Boundary terms in a cluster bound for the depleted Kondo model on a chain with pentagons and four sites per cell at n = 7/8

Spin-½ electrons move on an infinite one-dimensional lattice with sites A, B, C and D in each cell. Each site i of kind B, C or D also has a localized spin ½, labelled i′. Each cell's bonds, with the far end's cell offset in brackets, are of five types:
  α: A–B
  β: B–C
  γ: B–D
  δ: C–B(1)
  ζ: D–C(1)
Coordination numbers are 1 for A, 4 for B, 3 for C, and 2 for D.

  H = −Σ_bonds t T_ij + Σ_sites J_K S_i·S_i′,

with T_ij = Σ_σ (c†_iσ c_jσ + h.c.), n_i = n_i↑ + n_i↓ and S_i the spin at i. Here t = 1; J_K = 0 on A; J_K = −4 on B, C and D. There are n = 7/8 electrons per site, or 7/2 per cell, and e is the ground-state energy per site.

Take the clusters I = A0 B0 D0 C1 and II = D0 B1 C1 B2, with sites numbered 1 to 4 in that order. Sites are named by position, so B1 is site B of cell 1. Which equalities between the means of equivalent operators raise their lower bound on e most, starting from equal weights?

Bounds are rounded outwards (lower ones down, upper ones up). Gaps and percentages come from the printed numbers.

Averaging a ground state over the lattice's symmetries keeps its energy and gives equivalent terms equal means. So if a cluster operator h has the same total coefficient, for each type of term, as one cell of H − μ Σ n_i, then 4e − 3.5μ = ⟨h⟩, which is at least the lowest level λ of h over all sectors of particle number and Sᶻ. Each bound has its own best μ, and a cluster's means refer to a mixture of the lowest states of h with the right density. Cluster I has the bonds α 12, γ 23, ζ 34. Cluster II has the bonds β 23, δ 34, ζ 13. Equal weights on all their symmetric copies give
  h on I = −(T_12 + T_23) − 0.5 T_34 − (4/3) S_2·S_2′ − 2(S_3·S_3′ + S_4·S_4′) − μ[n_1 + (1/3) n_2 + 0.5(n_3 + n_4)],
  h on II = −(T_23 + T_34) − 0.5 T_13 − (4/3)(S_2·S_2′ + S_4·S_4′) − 2(S_1·S_1′ + S_3·S_3′) − μ[(1/3)(n_2 + n_4) + 0.5(n_1 + n_3)],
and, adding the two λ, e ≥ −1.9731 at μ ≈ −0.48. The largest sector has 346 states. Some of the means that should agree are (uncertified)
  S_2·S_2′ in I 0.081, S_2·S_2′ in II 0.173, S_4·S_4′ in II 0.173;
  S_4·S_4′ in I 0.189, S_3·S_3′ in II 0.099;
  S_3·S_3′ in I 0.124, S_1·S_1′ in II 0.233;
  T_34 in I 1.028, T_13 in II 0.577;
  n_2 in I 1.060, n_2 in II 1.012, n_4 in II 1.012;
  n_4 in I 0.917, n_3 in II 0.979;
  n_3 in I 0.839, n_1 in II 0.997.

Upper bounds come from trial states. Uncorrelated sites, filled at random so as to minimize just the on-site terms, have energy −0.75. A Fermi sea among frozen local spins (hardly any net spin) gives e ≤ −1.5199. Matrix-product states of bond dimension 16, 40 and 100 give e ≤ −1.4835, −1.5572 and −1.5752. A gap is the distance from a lower bound to −1.5752, relative to the energy −0.75 + 1.5752 = 0.8252 gained over the uncorrelated sites.

If operators F and G are equivalent in the lattice, a multiple of F − G may be added to h, and the best one forces ⟨F⟩ = ⟨G⟩. We write d_i = n_i↑ n_i↓ and Y_ij = Σ_σ (c†_iσ c_jσ + h.c.)(n_i,−σ − n_j,−σ)². For the five types of operator whose means disagree most, among simple ones on up to three orbitals, imposing just the most violated relation gives
  T_34 in I − T_13 in II, with mean 0.451: e ≥ −1.9622;
  Y_34 in I − Y_13 in II, with mean 0.329: e ≥ −1.9677;
  n_1 n_3 in II − n_3 n_4 in I, with mean 0.290: e ≥ −1.9643;
  n_1 d_3 in II − n_3 d_4 in I, with mean 0.172: e ≥ −1.9526;
  n_1 in II − n_3 in I, with mean 0.158: e ≥ −1.9678.
Each step below makes such trials and keeps the best, reoptimizing all coefficients. An arrow is a translation, and ~ another symmetry.
step | F | G | their sites | ⟨F⟩, ⟨G⟩ before | both after | lower bound | its rise as a share of the starting gap
1 | n_1 d_3 in II | n_3 d_4 in I | D0 C1 → D0 C1 | 0.194, 0.022 | 0.137 | −1.9526 | 5.2%
2 | T_34 in I | T_13 in II | D0 C1 → D0 C1 | 1.044, 0.622 | 0.832 | −1.9425 | 2.5%
3 | n_4 in I | n_3 in II | C1 → C1 | 1.098, 0.918 | 0.956 | −1.9364 | 1.5%
4 | Y_13 in II | Y_34 in I | D0 C1 → D0 C1 | 0.624, 0.462 | 0.603 | −1.9311 | 1.3%
5 | S_4·S_4′ in II | S_2·S_2′ in I | B2 → B0 | 0.182, 0.084 | 0.107 | −1.9130 | 4.5%
6 | d_3 in I | d_1 in II | D0 → D0 | 0.148, 0.049 | 0.098 | −1.9028 | 2.6%
7 | d_2 in I | d_2 in II | B0 → B1 | 0.239, 0.108 | 0.193 | −1.8942 | 2.2%
8 | n_2 in II | n_4 in II | B1 → B2 | 1.094, 0.835 | 1.060 | −1.8900 | 1.1%
9 | n_4 in II | n_2 in I | B2 → B0 | 1.060, 0.949 | 0.975 | −1.8857 | 1.1%

At step 5 the largest mismatch, 0.111 between d_2 in I and d_2 in II, would have gained 0.0058, against 0.0181 for the one kept. Steps 1, 4, 6 and 7 bring in operators that h did not contain. Rounded to three decimals, the final certificate, at μ = −0.335, adds to h
  1.196(n_1 d_3 in II − n_3 d_4 in I) + 0.268(T_34 in I − T_13 in II) + 0.403(n_4 in I − n_3 in II) + 0.148(Y_13 in II − Y_34 in I) + 1.272(S_4·S_4′ in II − S_2·S_2′ in I) + 0.724(d_3 in I − d_1 in II) + 0.835(d_2 in I − d_2 in II) + 0.312(n_2 in II − n_4 in II) + 0.209(n_4 in II − n_2 in I).
With 0, 1, 2, … electrons the lowest levels are about 0.00, −1.87, −2.841, −2.890, −2.890, −2.84, −2.60, −1.23, 1.12 on I; 0.00, −2.04, −3.42, −3.480, −3.480, −3.473, −3.36, −1.92, 1.56 on II. The proved minima give e ≥ [−2.8898 − 3.4805 − 0.335 × 3.5]/4 = −1.8857.

Optimizing the weights of H's terms imposes 9 relations and gives −1.8592. Whole families (on any orbitals, primed or not), with P_ij = c†_i↑ c†_i↓ c_j↓ c_j↑ + h.c., X_ij = Σ_σ (c†_iσ c_jσ + h.c.) n_i,−σ and S_ij = ½ c†_i σ c_j + h.c. (σ being the Pauli matrices), add to that:
family | more relations | lower bound | share of that gap closed
+ n_k S_i·S_j | 6 | −1.8522 | 2.5%
+ S_k·S_ij | 2 | −1.8542 | 1.8%
+ X_ij | 2 | −1.8556 | 1.3%
+ S_i·S_j | 4 | −1.8557 | 1.2%
+ d_k S_i·S_j | 6 | −1.8560 | 1.1%
+ n_i d_j | 2 | −1.8568 | 0.8%
+ P_ij | 1 | −1.8577 | 0.5%
+ d_i | 4 | −1.8581 | 0.4%
+ d_i d_j | 1 | −1.8584 | 0.3%
+ the families on up to two orbitals together | 16 | −1.8495 | 3.4%
+ the families on up to three orbitals together | 30 | −1.8480 | 3.9%
The first eight families' largest mismatches at the optimized weights are n_4 S_3′·S_4′ in I −0.064 against n_3 S_1′·S_3′ in II −0.369; S_3′·S_34 in I 0.089 against S_1′·S_13 in II −0.006; X_13 in II 0.394 against X_34 in I 0.277; S_3′·S_4′ in I −0.016 against S_1′·S_3′ in II −0.399; d_4 S_3′·S_4′ in I −0.012 against d_3 S_1′·S_3′ in II −0.079; n_4 d_3 in I 0.057 against n_3 d_1 in II 0.026; P_13 in II 0.096 against P_34 in I 0.064; d_2 in I 0.186 against d_2 in II 0.167.
The families Y_ij and n_i n_j, with two relations in all, gain next to nothing alone and have no row. The last row took 3 s from a warm start, and the nine chosen relations reach 70% of its gain over their starting point.

The gap 0.2728 of the best bound splits among the terms of H by the difference of their uncertified means:
term | coefficient per site | mean in the bound | in the best trial state | part of the gap
S_i·S_i′ on B | −1 | 0.136 | 0.120 | 0.016
S_i·S_i′ on C | −1 | 0.114 | 0.149 | −0.035
S_i·S_i′ on D | −1 | 0.169 | 0.166 | 0.003
T_ij on α bonds | −0.25 | 1.310 | 1.252 | 0.015
T_ij on β bonds | −0.25 | 1.177 | 0.705 | 0.118
T_ij on γ bonds | −0.25 | 1.181 | 0.750 | 0.108
T_ij on δ bonds | −0.25 | 1.177 | 0.677 | 0.125
T_ij on ζ bonds | −0.25 | 0.869 | 1.177 | −0.077

Result: −1.8480 ≤ e ≤ −1.5752, a gap of 33%. The lower bound comes from adding the families on up to three orbitals together, by a separate certificate that is not shown. The best mean-field energy found, −1.5199, is too high by 0.0553 to 0.3281.